Rydberg blockade on an 11-site fragment of the face-centred cubic lattice, at detuning Δ = 4

Among 11 atoms, the blockaded pairs are 1–2, 1–5, 2–5, 2–6, 3–4, 3–6, 3–7, 4–7, 5–6, 5–8, 5–9, 6–7, 6–9, 6–10, 7–10, 7–11, 8–9, 10–11. No such pair may be doubly excited. In units of half the Rabi frequency, H = −Σ σˣᵢ − Δk on the allowed configurations, where k counts excited atoms and Δ = 4. Bound the lowest energy E₀.

Bounds, including those on Hψ/ψ, ⟨k⟩ and the cliques' levels, are rounded outwards (lower ones down, upper ones up) unless marked ≈. Widths come from the printed bounds.

Keeping the blockade only inside the cliques {1}, {2,6}, {3,4}, {5,8,9}, {7,10,11} enlarges the space, which can only lower the energy. Each clique is then a superatom whose drive grows as √size, with lowest level −(4 + √(16 + 4×3))/2 > −4.646, −(4 + √(16 + 4×2))/2 > −4.45 and −(4 + √(16 + 4×1))/2 > −4.237, so E₀ ≥ −2×4.646 − 2×4.45 − 4.237 = −22.429.

Off-diagonal elements are ≤ 0, so E₀ ≥ min Hψ/ψ for any ψ > 0 (Barta). The N(k) configurations with k excitations leave at most F(k) atoms free to be excited. Take ψ = 2.04ᵏ. Then Hψ/ψ (last column) is lowest for an excited set that leaves the most free:
k | N | such a set | its free atoms | F | −k/2.04 − 4k − 2.04F ≥
0 | 1 | {} | {1…11} | 11 | −22.44
1 | 11 | {1} | {3,4,6…11} | 8 | −20.82
2 | 37 | {1,8} | {3,4,6,7,10,11} | 6 | −21.23
3 | 46 | {1,4,8} | {6,10,11} | 3 | −19.6
4 | 20 | {1,4,6,8} | {11} | 1 | −20.01
5 | 1 | {1,4,6,8,11} | {} | 0 | −22.46
So this ψ gives E₀ ≥ −22.46. From above, ψ = 15ᵏ weights the rows by N×225ᵏ, mostly k = 4 (8.16%) and k = 5 (91.76%). The unrounded weights give ⟨k⟩ ≥ 4.9167, so E₀ ≤ −(4 + 2/15)⟨k⟩ ≤ −20.32.

Now let ψ be any function of k. Barta gives E₀ ≥ −21.32 if every ratio r(k) = ψ(k+1)/ψ(k) has F(k)r(k) ≤ 21.32 − 4k − k/r(k−1). Rounding each down:
  r(0) = 21.32/11 → 1.938
  r(1) = (21.32 − 4 − 1/1.938)/8 → 2.1
  r(2) = (21.32 − 8 − 2/2.1)/6 → 2.061
  r(3) = (21.32 − 12 − 3/2.061)/3 → 2.621
  r(4) = (21.32 − 16 − 4/2.621)/1 → 3.793
and finally 21.32 − 20 − 5/3.793 ≈ 0.0018 ≥ 0. This is a tridiagonal eigenproblem with squared off-diagonals (k+1)F(k) = 11, 16, 18, 12, 5. Rayleigh's upper bound replaces F(k) by its mean (k+1)N(k+1)/N(k), giving 11, 2²×37/11 ≈ 13.5, 3²×46/37 ≈ 11.2, 4²×20/46 ≈ 6.96, 5²×1/20 ≈ 1.25.

Or each excited atom brings its own factor:
atoms | neighbours | factor | true occupation ≈
1, 4, 8, 11 | 1: {2,5} | 3.62 | 0.95
2, 3, 9, 10 | 2: {1,5,6} | 0.74 | 0.0002
5, 7 | 5: {1,2,6,8,9} | 0.15 | <0.0001
6 | 6: {2,3,5,7,9,10} | 3.62 | 0.95
Of the 116 configurations, none is worse than the first of these three:
  {2,3,9,10} excited, none free: −16 − 4/0.74 ≥ −21.406
  {1,4,6,8,11} excited, none free: −20 − 5/3.62 ≥ −21.382
  {2,7,9} excited, none free: −12 − 2/0.74 − 1/0.15 ≥ −21.370
So E₀ ≥ −21.406, against −22.46 with one factor.

Barta's and Rayleigh's bounds, each optimized separately, with parameters counted after symmetry and widths relative to the 1.183 that driving provably gains below −20:
  ψ(k), from the two tridiagonal eigenvalues (5 parameters): [−21.3185, −20.3650], 81%
  a factor per excited atom (4 parameters): [−21.3807, −21.1829], 17%
  × a function of k (8 parameters): [−21.2038, −21.1829], 1.8%
  × a factor per free atom (11 parameters): [−21.1844, −21.1830], 0.12%
  × second-neighbour pair factors (17 parameters): [−21.18343, −21.18300], 0.036%
  eigenvector (all 116 configurations): [−21.18301, −21.18300]

With 17 parameters, the ψ found by minimizing ⟨H⟩ has min Hψ/ψ ≈ −22.46, while Barta's best ψ has ⟨H⟩ ≈ −21.182973.

Eigenvectors also give E₀ ≥ −20.0036 at Δ = 3.75 and −22.3698 at 4.25. By concavity in Δ, the ground state's ⟨k⟩ lies between 4(21.183 − 20.0036) = 4.7176 and 4(22.3698 − 21.183) = 4.7472. So a measurement finds the one maximum independent set with probability ≥ ⟨k⟩ − 4 ≥ 0.7176 (numerically 0.76).